Lehmann's bounds on four ¹Σ⁺ levels of CH₃⁷⁺ (line, R = 1 bohr)

Two electrons move in the continuum around fixed nuclei: C, H(1), H(2) and H(3) lie on a line in that order, with spacing R, where R = 1. In atomic units Ĥ = h₁ + h₂ + 1/r₁₂, with h = −∇²/2 − 6/r_C − 1/r_H(1) − 1/r_H(2) − 1/r_H(3). Energies omit the nuclear repulsion, 2·1/1 + 6/1 + 1/2 + 6/2 + 6/3 = 13.5. The point group is C∞v, of whose rotations about the z axis only multiples of 45° are used to sort the states. In the sector ¹Σ⁺ (totally symmetric), the levels are E₀ ≤ E₁ ≤ …, with each multiplet counted once. Enclose the lowest few together.

Energy bounds are rounded outwards (lower ones and ρ down, upper ones up), and certified gaps are rounded up. Heights above E₀ and their percentages come from the printed bounds.

The states of h below −2.49 are counted by the eigenvalues above 1 of its Birman–Schwinger kernel. Expanding that in 1540 Sturmians, with a bound on the rest, shows that eigenvalue number 19 is at most 0.964, so there are only 18: 8×σ + 4×π + δ. Gaussian orbitals |i⟩ approximate those, and 6×σ + 3×π + δ more allow for correlation. Bounds on their residuals prove h ≥ Σ eᵢ|i⟩⟨i| − 2.49(1 − P), where P projects on all 32. These are the main ones used below, with their radius about the centre of charge, their mean inverse distance from each kind of centre (which shows where they sit) and their e:

orbital | √⟨r²⟩ | ⟨1/r_C⟩ | ⟨1/r_H(1)⟩ | ⟨1/r_H(2)⟩ | ⟨1/r_H(3)⟩ | e
1σ | 0.722 | 6.00 | 1.00 | 0.50 | 0.33 | −19.844
2σ | 0.750 | 1.42 | 1.81 | 0.78 | 0.44 | −7.208
3σ | 1.40 | 1.55 | 0.67 | 0.41 | 0.29 | −5.842
4σ | 1.5 | 0.77 | 1.02 | 1.47 | 0.82 | −4.848
5σ | 1.8 | 0.72 | 0.98 | 0.66 | 0.61 | −3.641
6σ | 2.0 | 0.67 | 0.69 | 0.75 | 0.94 | −3.292
7σ | 2.5 | 0.73 | 0.43 | 0.30 | 0.24 | −2.931

Without repulsion a configuration has its bare energy, the sum of its e. A state with an electron outside P is only known to lie above −19.844 − 2.49 = −22.334, a ceiling on every bound from these orbitals. Bazley's projection restores part of the repulsion: by Cauchy–Schwarz, 1/r₁₂ is at least the operator that is (Q r₁₂ Q)⁻¹ on a set Q of configurations and 0 elsewhere, so that replacement lowers every level.

Alone in Q, a configuration is lifted by 1/⟨r₁₂⟩, which is less than its true ⟨1/r₁₂⟩, while the others stay at their bare energies. The lowest few are:

sector | configuration | bare | ⟨r₁₂⟩ | bare + 1/⟨r₁₂⟩ | ⟨1/r₁₂⟩
¹Σ⁺ | (1σ)² | −19.844 − 19.844 = −39.688 | 0.3647 | −36.95 | 3.75
¹Σ⁺ | 1σ 2σ | −19.844 − 7.208 = −27.052 | 0.9552 | −26.01 | 1.41
¹Σ⁺ | 1σ 3σ | −19.844 − 5.842 = −25.686 | 0.9308 | −24.61 | 1.50
¹Σ⁺ | 1σ 4σ | −19.844 − 4.848 = −24.692 | 1.839 | −24.15 | 0.768
¹Σ⁺ | 1σ 5σ | −19.844 − 3.641 = −23.485 | 1.820 | −22.94 | 0.719
¹Σ⁺ | 1σ 6σ | −19.844 − 3.292 = −23.136 | 2.277 | −22.70 | 0.656
¹Σ⁺ | 1σ 7σ | −19.844 − 2.931 = −22.775 | 1.989 | −22.27 | 0.712

That projection supplies a ρ ≤ Eₙ. Take the lowest n Ritz functions ψ of K correlated Gaussians, with upper bounds λ and residuals r = (Ĥ − λ)ψ. If their matrix of (Ĥ − x)(Ĥ − ρ) has k negative eigenvalues, then at least k levels lie between x and ρ, so Eₙ₋ₖ > x. That is Lehmann's bound. Even with half its kinetic energy, h is certified to stay above −42. So with T the electrons' kinetic energy and any s > 0, Ĥ + c ≥ (T + s)/2 for c = 84 + s/2. Dividing the product by Ĥ + c gives a weighted bound, in which (ρ + c)μ takes the place of ‖r‖² when x is near λ, for a certified μ ≥ 2⟨r|(T + s)⁻¹|r⟩. For comparison, "one by one" estimates the gap from applying that to single functions from the top down, each taking as its ρ the better of the result for the level above and Bazley's bound on it.

¹Σ⁺ has 14·15/2 (σ⊗σ) + 7·8/2 (π⊗π) + 2·3/2 (δ⊗δ) = 136 configurations. With Q made from the lowest orbitals:

orbitals | size of Q | E₀ ≥ | E₁ ≥ | E₂ ≥ | E₃ ≥ | E₄ ≥
1 | 1 | −36.946 | −27.052 | −25.686 | −24.692 | −23.485
2 | 3 | −36.915 | −25.987 | −25.686 | −24.692 | −23.485
4 | 4 | −36.908 | −25.984 | −25.686 | −24.692 | −23.485
5 | 7 | −36.860 | −25.981 | −24.692 | −24.568 | −23.485
8 | 13 | −36.848 | −25.940 | −24.566 | −24.097 | −23.485
12 | 25 | −36.836 | −25.914 | −24.560 | −24.053 | −22.883
18 | 47 | −36.822 | −25.911 | −24.516 | −24.052 | −22.870
25 | 84 | −36.725 | −25.863 | −24.438 | −24.017 | −22.834
32 | 136 | −36.353 | −25.797 | −24.345 | −23.984 | −22.812

Take n = 4, ρ = −22.812, s = 20 and c = 94. In brackets is each Ritz value's gap to its weighted lower bound, with both rounded outwards:

K | λ₀ | λ₁ | λ₂ | λ₃ | seconds
8 | −35.403 (41.831) | −24.995 (43.030) | −23.587 (27.612) | −23.190 (19.043) | 0.1
16 | −36.000 (7.825) | −25.589 (13.551) | −24.111 (12.934) | −23.681 (6.654) | 0.2
32 | −36.065 (0.244) | −25.724 (4.046) | −24.271 (2.884) | −23.879 (2.700) | 0.6
64 | −36.080 (0.029) | −25.752 (0.225) | −24.294 (0.645) | −23.948 (0.676) | 1.8
128 | −36.0819 (0.0036) | −25.756 (0.031) | −24.297 (0.042) | −23.956 (0.113) | 7.3
256 | −36.08216 (0.00038) | −25.7565 (0.0033) | −24.2977 (0.0043) | −23.956 (0.017) | 35

At K = 256, the certified gaps compare with the estimates from the matrix's diagonal alone:

level | ‖r‖²/(ρ − λ) | unweighted gap | μ(ρ + c)/(ρ − λ) | weighted gap | one by one
E₀ | 12.8/13.27016 ≈ 0.96 | 1.1 | 6.91×10⁻⁵·71.188/13.27016 ≈ 0.00037 | 0.00038 | 0.00046
E₁ | 9.41/2.9445 ≈ 3.2 | 11 | 0.000132·71.188/2.9445 ≈ 0.0032 | 0.0033 | 0.0064
E₂ | 11.9/1.4857 ≈ 8.0 | 8.0 | 8.93×10⁻⁵·71.188/1.4857 ≈ 0.0043 | 0.0043 | 0.019
E₃ | 14.0/1.144 ≈ 12 | 5.0 | 0.000254·71.188/1.144 ≈ 0.016 | 0.017 | 0.016

level | leading configurations (uncertified) | best enclosure | height above E₀
E₀ | (1σ)² 99% | [−36.08254, −36.08216] | —
E₁ | 1σ 2σ 95% | [−25.7598, −25.7565] | [10.32236, 10.32604] (±0.018%)
E₂ | 1σ 3σ 95% | [−24.3020, −24.2977] | [11.78016, 11.78484] (±0.020%)
E₃ | 1σ 4σ 91% | [−23.973, −23.956] | [12.10916, 12.12654] (±0.072%)